An entropy bound for a polygonal well

(a) A particle in the plane has H = −∇² + N² (ħ²/2m = 1), where N = max[|−2x|, |x − 2y|, |2x − y|]. Enclose its lowest energy E₀.
(b) As in (a), with N = max[|−3x|, |x − 2y|].
(c) As in (a), with N = max[|−6x|, |x − 2y|].

Bounds are rounded outwards (lower ones down, upper ones up). Percentage gaps come from the rounded numbers as printed.

(a) Cut the polygon N ≤ 1 into triangles from the origin, which come in opposite pairs. Half of the polygon's sides are
  −2x = 1 from (−1/2, 0) to (−1/2, −3/4): area 3/16, |∇N|² = 4
  x − 2y = 1 from (−1/2, −3/4) to (1/3, −1/3): area 5/24, |∇N|² = 5
  2x − y = 1 from (1/3, −1/3) to (1/2, 0): area 1/12, |∇N|² = 5
So its area is A = 2(3/16 + 5/24 + 1/12) = 23/24, and |∇N|² has the mean μ = 2(3/4 + 25/24 + 5/12)/(23/24) = 106/23.

The logarithmic Sobolev inequality and Gibbs's principle give βE₀ ≥ 2 + ln(πβ/Z) for every β > 0, where Z = ∫exp(−βN²) = A/β. The best β makes the right side 2. The logarithmic Sobolev bound is E₀ ≥ 2√(π/A) = 2√(24π/23) = 4√138·√π/23 > 3.62.

A maximum exceeds an average, so N² ≥ (1/2)(−2x)² + (1/2)(x − 2y)² = 5x²/2 − 2xy + 2y². With that oscillator's matrix M, E₀ ≥ √(tr M + 2√det M) = √(9/2 + 2√4) = √34/2 > 2.91, which is worse.

The state exp(−aN²/2) has the energy μa + 1/a. The best width of the trial state gives E₀ ≤ 2√μ = 2√(106/23) = 2√2438/23 < 4.30.

So 3.62 ≤ E₀ ≤ 4.30, a gap of 16% of the upper bound. A grid gives about 3.79 (uncertified).

(b) Half of the polygon's sides are
  −3x = 1 from (−1/3, 1/3) to (−1/3, −2/3): area 1/6, |∇N|² = 9
  x − 2y = 1 from (−1/3, −2/3) to (1/3, −1/3): area 1/6, |∇N|² = 5
So its area is A = 2(1/6 + 1/6) = 2/3, and |∇N|² has the mean μ = 2(3/2 + 5/6)/(2/3) = 7.

The logarithmic Sobolev bound is E₀ ≥ 2√(π/A) = 2√(3π/2) = √6·√π > 4.34.

A maximum exceeds an average, so N² ≥ (2/3)(−3x)² + (1/3)(x − 2y)² = 19x²/3 − 4xy/3 + 4y²/3. With that oscillator's matrix M, E₀ ≥ √(tr M + 2√det M) = √(23/3 + 2√8) = √(23/3 + 4√2) > 3.65, which is worse.

The best width of the trial state gives E₀ ≤ 2√μ = 2√7 < 5.30.

So 4.34 ≤ E₀ ≤ 5.30, a gap of 18% of the upper bound. A grid gives about 4.58 (uncertified).

(c) Half of the polygon's sides are
  −6x = 1 from (−1/6, 5/12) to (−1/6, −7/12): area 1/12, |∇N|² = 36
  x − 2y = 1 from (−1/6, −7/12) to (1/6, −5/12): area 1/12, |∇N|² = 5
So its area is A = 2(1/12 + 1/12) = 1/3, and |∇N|² has the mean μ = 2(3 + 5/12)/(1/3) = 41/2.

The logarithmic Sobolev bound is E₀ ≥ 2√(π/A) = 2√(3π) = 2√3·√π > 6.13.

A maximum exceeds an average, so N² ≥ (5/6)(−6x)² + (1/6)(x − 2y)² = 181x²/6 − 2xy/3 + 2y²/3. With that oscillator's matrix M, E₀ ≥ √(tr M + 2√det M) = √(185/6 + 2√20) = √(185/6 + 4√5) > 6.30, which is better.

The best width of the trial state gives E₀ ≤ 2√μ = 2√(41/2) = √82 < 9.06.

So 6.30 ≤ E₀ ≤ 9.06, a gap of 30% of the upper bound. A grid gives about 7.39 (uncertified).